Kerr modes with frequency doubling on a single bond

The a are boson annihilation operators, with no limit on the numbers n = a†a. Enclose the lowest eigenvalue E₀ of
  (a) H = −2a₁†a₁ + 2a₂†a₂ + 3a₁†²a₁² + 3a₂†²a₂² − (12a₁² + 3a₂² + 6a₂†²a₁ + h.c.)
  (b) H = a₁†a₁ + a₂†a₂ + 3a₁†²a₁² + 3a₂†²a₂² − (12a₁² + 12a₂² + a₂†²a₁ + h.c.)
  (c) H = a₁†a₁ + a₂†a₂ + 3a₁†²a₁² + 3a₂†²a₂² − (6a₁² + 6a₂² + 2a₂†²a₁ + h.c.)
  (d) H = −2a₁†a₁ − 2a₂†a₂ + 3a₁†²a₁² + 3a₂†²a₂² − (12a₁² + 12a₂² + 3a₂†²a₁ + h.c.)

Bounds are rounded outwards (lower ones down, upper ones up). Percentages come from the rounded numbers as printed.

(a) With |A|² = A†A, put each term that changes the n's into a square:
  2|3a₁ − a₂²|² = 18a₁†a₁ + 2a₂†²a₂² − (6a₂†²a₁ + h.c.)
  (12/7)|−7 + a₁²|² = 84 + (12/7)a₁†²a₁² − (12a₁² + h.c.)
  |−3 + a₂²|² = 9 + a₂†²a₂² − (3a₂² + h.c.)
Since a†²a² = n(n − 1), what is left is −93 and a function of each whole number n:
  (9/7)n₁(n₁ − 1) − 20n₁ ≥ −88, at n₁ = 8
  2n₂ ≥ 0, at n₂ = 0
The squares are nonnegative, so adding all this gives E₀ ≥ −181.

For an upper bound, take coherent states with α = (2.5, 2.5), which replace each a and a† by its α. Then ⟨H⟩ = −2·6.25 + 2·6.25 + 3·39.0625 + 3·39.0625 − 24·6.25 − 6·6.25 − 12·15.625 = −140.625.

Hence −181 ≤ E₀ ≤ −140.625, a gap of 29% of the trial energy's depth below the vacuum (at 0).

(b) Take
  (1/3)|3a₁ − a₂²|² = 3a₁†a₁ + (1/3)a₂†²a₂² − (a₂†²a₁ + h.c.)
  (2/3)|−9 + 2a₁²|² = 54 + (8/3)a₁†²a₁² − (12a₁² + h.c.)
  (2/3)|−9 + 2a₂²|² = 54 + (8/3)a₂†²a₂² − (12a₂² + h.c.)
What is left is −108 and
  (1/3)n₁(n₁ − 1) − 2n₁ ≥ −4, at n₁ = 3
  n₂ ≥ 0, at n₂ = 0
So E₀ ≥ −112.

For an upper bound, take coherent states with α = (2, 2). Then ⟨H⟩ = 4 + 4 + 3·16 + 3·16 − 24·4 − 24·4 − 2·8 = −104.

Hence −112 ≤ E₀ ≤ −104, a gap of 7.7% of the trial energy's depth below the vacuum (at 0).

(c) Take
  |2a₁ − a₂²|² = 4a₁†a₁ + a₂†²a₂² − (2a₂†²a₁ + h.c.)
  (3/5)|−5 + 2a₁²|² = 15 + (12/5)a₁†²a₁² − (6a₁² + h.c.)
  2|−3 + a₂²|² = 18 + 2a₂†²a₂² − (6a₂² + h.c.)
What is left is −33 and
  (3/5)n₁(n₁ − 1) − 3n₁ ≥ −27/5, at n₁ = 3
  n₂ ≥ 0, at n₂ = 0
So E₀ ≥ −192/5 = −38.4.

For an upper bound, take coherent states with α = (1.6, 1.6). Then ⟨H⟩ = 2.56 + 2.56 + 3·6.5536 + 3·6.5536 − 12·2.56 − 12·2.56 − 4·4.096 = −33.3824.

Hence −38.4 ≤ E₀ ≤ −33.3824, a gap of 15% of the trial energy's depth below the vacuum (at 0).

(d) Take
  |3a₁ − a₂²|² = 9a₁†a₁ + a₂†²a₂² − (3a₂†²a₁ + h.c.)
  2|−6 + a₁²|² = 72 + 2a₁†²a₁² − (12a₁² + h.c.)
  (12/7)|−7 + a₂²|² = 84 + (12/7)a₂†²a₂² − (12a₂² + h.c.)
What is left is −156 and
  n₁(n₁ − 1) − 11n₁ ≥ −36, at n₁ = 6
  (2/7)n₂(n₂ − 1) − 2n₂ ≥ −32/7, at n₂ = 4
So E₀ ≥ −1376/7 ≥ −196.5715.

For an upper bound, take coherent states with α = (2.5, 2.5). Then ⟨H⟩ = −2·6.25 − 2·6.25 + 3·39.0625 + 3·39.0625 − 24·6.25 − 24·6.25 − 6·15.625 = −184.375.

Hence −196.5715 ≤ E₀ ≤ −184.375, a gap of 6.6% of the trial energy's depth below the vacuum (at 0).